The transverse-field Ising model on a Möbius ladder with 6 rungs, at Γ = 2

With Pauli matrices on 12 sites, H = C − Γ Σ Xᵢ and C = Σ J ZᵢZⱼ over 18 bonds:
J = 1 on the path 1–2–…–12, 1–7, 1–12, 2–8, 3–9, 4–10, 5–11, 6–12
Bound the lowest energy E₀.

Bounds are rounded outwards (lower ones down, upper ones up), and the values g(b) are rounded down before they are summed. Errors come from the printed bounds.

C is least, −14, in 12 configurations, such as {1,3,5,6,8,10} down, which frustrates 5–6, 11–12. So −14 − 12×2 = −38 ≤ E₀ ≤ −24, the energy with every X = 1. Give each site half of its bonds' energy, of size at most ½Σ|J|. Xᵢ anticommutes with that, so E₀ ≥ −12×√(2² + 1.5²) ≥ −30.000.

No off-diagonal element is positive, so E₀ ≥ min Hψ/ψ over configurations, for any ψ > 0 (Barta). Take ψ = r^(C/2) with r = 0.802. If flipping site i raises C by 2bᵢ, then Hψ/ψ = Σ g(bᵢ) with g(b) = −b/2 − 2×0.802ᵇ, which is at least −2.532 at b = 3, −2.104 at 1, −1.994 at −1, −2.378 at −3. The worst configuration at each value of C:
C | configurations | down spins of the worst | Hψ/ψ
−14 | 12 | {1,3,5,6,8,10} | 8g(3) + 4g(1) ≥ −28.672
−12 | 24 | {1,3,5,8,10} | 8g(3) + 2g(1) + 2g(−1) ≥ −28.452
−10 | 24 | {1,3,4,6,8,10} | 6g(3) + 4g(1) + 2g(−1) ≥ −27.596
−8 | 120 | {1,3,4,6,8} | 5g(3) + 5g(1) + g(−1) + g(−3) ≥ −27.552
−6 | 306 | {1,3,6,8} | 6g(3) + 2g(1) + 2g(−1) + 2g(−3) ≥ −28.144
−4 | 456 | {1,2,4,7,9} | 4g(3) + 3g(1) + 4g(−1) + g(−3) ≥ −26.794
−2 | 672 | {1,3,4,8} | 3g(3) + 4g(1) + 3g(−1) + 2g(−3) ≥ −26.75
0 | 848 | {1,3,8} | 4g(3) + 2g(1) + 2g(−1) + 4g(−3) ≥ −27.836
2 | 714 | {1,2,6,8} | 2g(3) + 3g(1) + 4g(−1) + 3g(−3) ≥ −26.486
4 | 456 | {1,2,6} | g(3) + 4g(1) + 3g(−1) + 4g(−3) ≥ −26.442
6 | 264 | {1,6} | 2g(3) + 2g(1) + 2g(−1) + 6g(−3) ≥ −27.528
8 | 120 | {1,2,7} | 3g(1) + 4g(−1) + 5g(−3) ≥ −26.178
10 | 54 | {1,2} | 2g(1) + 4g(−1) + 6g(−3) ≥ −26.452
12 | 24 | {1} | g(3) + 3g(−1) + 8g(−3) ≥ −27.538
18 | 2 | {} | 12g(−3) ≥ −28.536
So Barta's bound is E₀ ≥ −28.672.

The eigenvector certifies −26.62848 ≤ E₀ ≤ −26.62847. It has mean X ≈ 0.86, and weight ≈ 0.093 on the 12 minima of C. Optimized Barta and Rayleigh bounds, with sizes counted after symmetry, and errors from that upper end relative to the 2.62847 that it gains below −24:
  log ψ ∝ C (1 parameter): −28.644 (77%) and −26.500 (4.9%)
  a weight per bond (2 parameters): −28.504 (71%) and −26.501 (4.8%)
  + ZᵢZⱼ at distance 2 (4 parameters): −27.001 (14%) and −26.6184 (0.38%)
  + all ZᵢZⱼ (6 parameters): −26.896 (10%) and −26.6248 (0.14%)
  + any function of each bᵢ (7 parameters): −26.811 (6.9%) and −26.6267 (0.067%)
Minimizing ⟨H⟩ subject only to ⟨O†O⟩ ≥ 0 needs no enumeration. It gives −26.928 (11%; 19 moments) with O spanned by 1 and single Paulis, −26.928 (11%; 36 moments) with bond ZZ too and −26.663 (1.3%; 199 moments, 0.3 s) with all bond strings.

The two simple lower bounds at other fields, each retuned, with wC shared out among the sites and the rest bounded by C's minimum:
Γ | w | anticommutation ≥ | r | Barta ≥ | E₀ ≤
0.25 | 0.2 | −15.89 | 0.452 | −14.64 | −14.31
1 | 0.85 | −21.55 | 0.6852 | −19.32 | −17.88
3 | 1 | −40.25 | 0.8563 | −39.35 | −37.60
10 | 1 | −121.35 | 0.952 | −121.11 | −120.45